The order of the levels of the exponential well

In the continuum in three dimensions, H = −∇² + V(r) (ħ = 1, mass ½), with V(r) = −150e^(−r). A level's label starts with its number of radial nodes plus one. In what order do the lowest levels come, and how short a proof does each step have?

Bounds are rounded outwards (lower ones down, upper ones up), and each staircase's heights away from the curve that it bounds, sometimes with an extra margin. Gaps between levels come from the printed numbers.

At a fixed energy ε, the reduced radial function obeys w″ = Qw, with Q = ℓ(ℓ + 1)/r² + (V − ε). By Sturm's theorem its zeros count the sector's levels below ε, and raising Q can only remove zeros. So a staircase above Q can prove that one level is below ε, and a staircase below Q that the next is above. The table lists consecutive levels from a validated integration, with the running number of states, not counting spin. It then gives the gap to the next level, between the middles of their intervals and relative to the lower one's binding energy, a separating ε, and the fewest steps found for the two staircases, with at most 60 each and round radii.

level | E between | states | gap | ε | steps
1s | −91.64 and −91.63 | 1 | 24% | −81 | 5 + 2
1p | −69.87 and −69.86 | 4 | 17% | −64 | 10 + 8
2s | −57.74 and −57.73 | 5 | 8.3% | −55 | 18 + 13
1d | −52.97 and −52.96 | 10 | 16% | −49 | 10 + 9
2p | −44.30 and −44.29 | 13 | 11% | −41 | 19 + 11
1f | −39.30 and −39.29 | 20 | 8.4% | −38 | 23 + 29
3s | −36.01 and −36.00 | 21 | 8.4% | −34 | 33 + 48
2d | −32.97 and −32.96 | 26 | 15% | −30 | 17 + 7
1g | −28.03 and −28.02 | 35 | – | – | –

Three of these pairs of staircases are written out below. On a step of height ±k², let a be k times its length. Then y = w′/w becomes k(y + k tanh a)/(k + y tanh a) for +k², and k(y − k tan a)/(k + y tan a) for −k². w starts at zero, and the last step adds a zero if it's entered with y < −k. A wall is an infinitely high step, which starts w at zero or ends the count. Each row gives the radius where a step ends, its height (proved in interval arithmetic), a, the new y and the zeros so far. The proof itself uses unrounded a and y.

For 1p < −64, Q = 2/r² + 64 − 150e^(−r), and a staircase above Q must give at least one zero:
r | height | a | y | zeros
0.073 | wall | – | ∞ | 0
0.135 | 299.9 | 1.074 | 21.90 | 0
0.195 | 42.7 | 0.3921 | 10.81 | 0
0.255 | −6.8 | 0.1565 | 6.289 | 0
0.46 | −21.2 | 0.9439 | −0.02342 | 0
0.56 | −15.3 | 0.3912 | −1.641 | 0
0.69 | −7 | 0.3439 | −3.327 | 0
0.86 | 3.3 | 0.3088 | −6.162 | 0
1.45 | 29.8 | 3.221 | 5.754 | 1
∞ | 64.1 | – | k ≈ 8.006 | 1

For 2s > −64, Q = 64 − 150e^(−r), and a staircase below Q must give at most one zero:
r | height | a | y | zeros
0.11 | −86.1 | 1.021 | 5.690 | 0
0.205 | −70.4 | 0.7971 | −1.711 | 0
0.46 | −58.2 | 1.945 | 11.27 | 1
0.58 | −30.7 | 0.6649 | 2.669 | 1
0.69 | −20 | 0.4919 | 0.2063 | 1
0.81 | −11.3 | 0.4034 | −1.197 | 1
0.97 | −2.8 | 0.2677 | −2.060 | 1
∞ | 7.1 | – | k ≈ 2.665 | 1

For 1d < −49, Q = 6/r² + 49 − 150e^(−r), and a staircase above Q must give at least one zero:
r | height | a | y | zeros
0.165 | wall | – | ∞ | 0
0.26 | 142.3 | 1.133 | 14.69 | 0
0.34 | 22.2 | 0.3769 | 7.720 | 0
0.42 | −5.8 | 0.1927 | 4.461 | 0
0.64 | −15.4 | 0.8633 | −0.05520 | 0
0.74 | −11.6 | 0.3406 | −1.270 | 0
0.85 | −6.8 | 0.2868 | −2.381 | 0
1 | −0.1 | 0.04743 | −3.728 | 0
1.25 | 9.9 | 0.7866 | −7.480 | 0
∞ | 49.1 | – | k ≈ 7.007 | 1

For 2p > −49, Q = 2/r² + 49 − 150e^(−r), and a staircase below Q must give at most one zero:
r | height | a | y | zeros
0.115 | 66.5 | 0.9378 | 11.11 | 0
0.185 | −17.3 | 0.2912 | 5.477 | 0
0.65 | −40.5 | 2.959 | 7.906 | 1
0.77 | −24.6 | 0.5952 | 2.187 | 1
0.87 | −17.1 | 0.4135 | 0.3023 | 1
0.97 | −11.3 | 0.3362 | −0.8458 | 1
1.1 | −5.8 | 0.3131 | −1.834 | 1
1.25 | 0.7 | 0.1255 | −2.381 | 1
∞ | 7.3 | – | k ≈ 2.702 | 1

For 2d < −30, Q = 6/r² + 30 − 150e^(−r), and a staircase above Q must give at least two zeros:
r | height | a | y | zeros
0.125 | wall | – | ∞ | 0
0.195 | 281.7 | 1.175 | 20.32 | 0
0.25 | 64.4 | 0.4414 | 11.54 | 0
0.3 | 9.2 | 0.1517 | 7.626 | 0
0.35 | −14.4 | 0.1897 | 4.977 | 0
0.41 | −26.7 | 0.3100 | 2.538 | 0
0.66 | −33.7 | 1.451 | −9.869 | 0
0.96 | −20.9 | 1.371 | 3.355 | 1
1.05 | −17 | 0.3711 | 1.330 | 1
1.15 | −12.9 | 0.3592 | −0.01657 | 1
1.2 | −11 | 0.1658 | −0.5721 | 1
1.3 | −7.3 | 0.2702 | −1.403 | 1
1.4 | −3.9 | 0.1975 | −2.096 | 1
1.5 | −0.8 | 0.08944 | −2.755 | 1
1.7 | 4.7 | 0.4336 | −3.886 | 1
2.1 | 13 | 1.442 | −18.17 | 1
∞ | 30.1 | – | k ≈ 5.486 | 2

For 1g > −30, Q = 20/r² + 30 − 150e^(−r), and a staircase below Q must give no zeros:
r | height | a | y | zeros
0.46 | 29.82 | 2.512 | 5.533 | 0
0.61 | 2.24 | 0.2245 | 3.228 | 0
1.05 | −6.44 | 1.117 | −0.5462 | 0
1.2 | −4.36 | 0.3132 | −1.336 | 0
1.35 | −1.3 | 0.1710 | −1.921 | 0
1.55 | 2.08 | 0.2884 | −2.422 | 0
∞ | 6.48 | – | k ≈ 2.546 | 0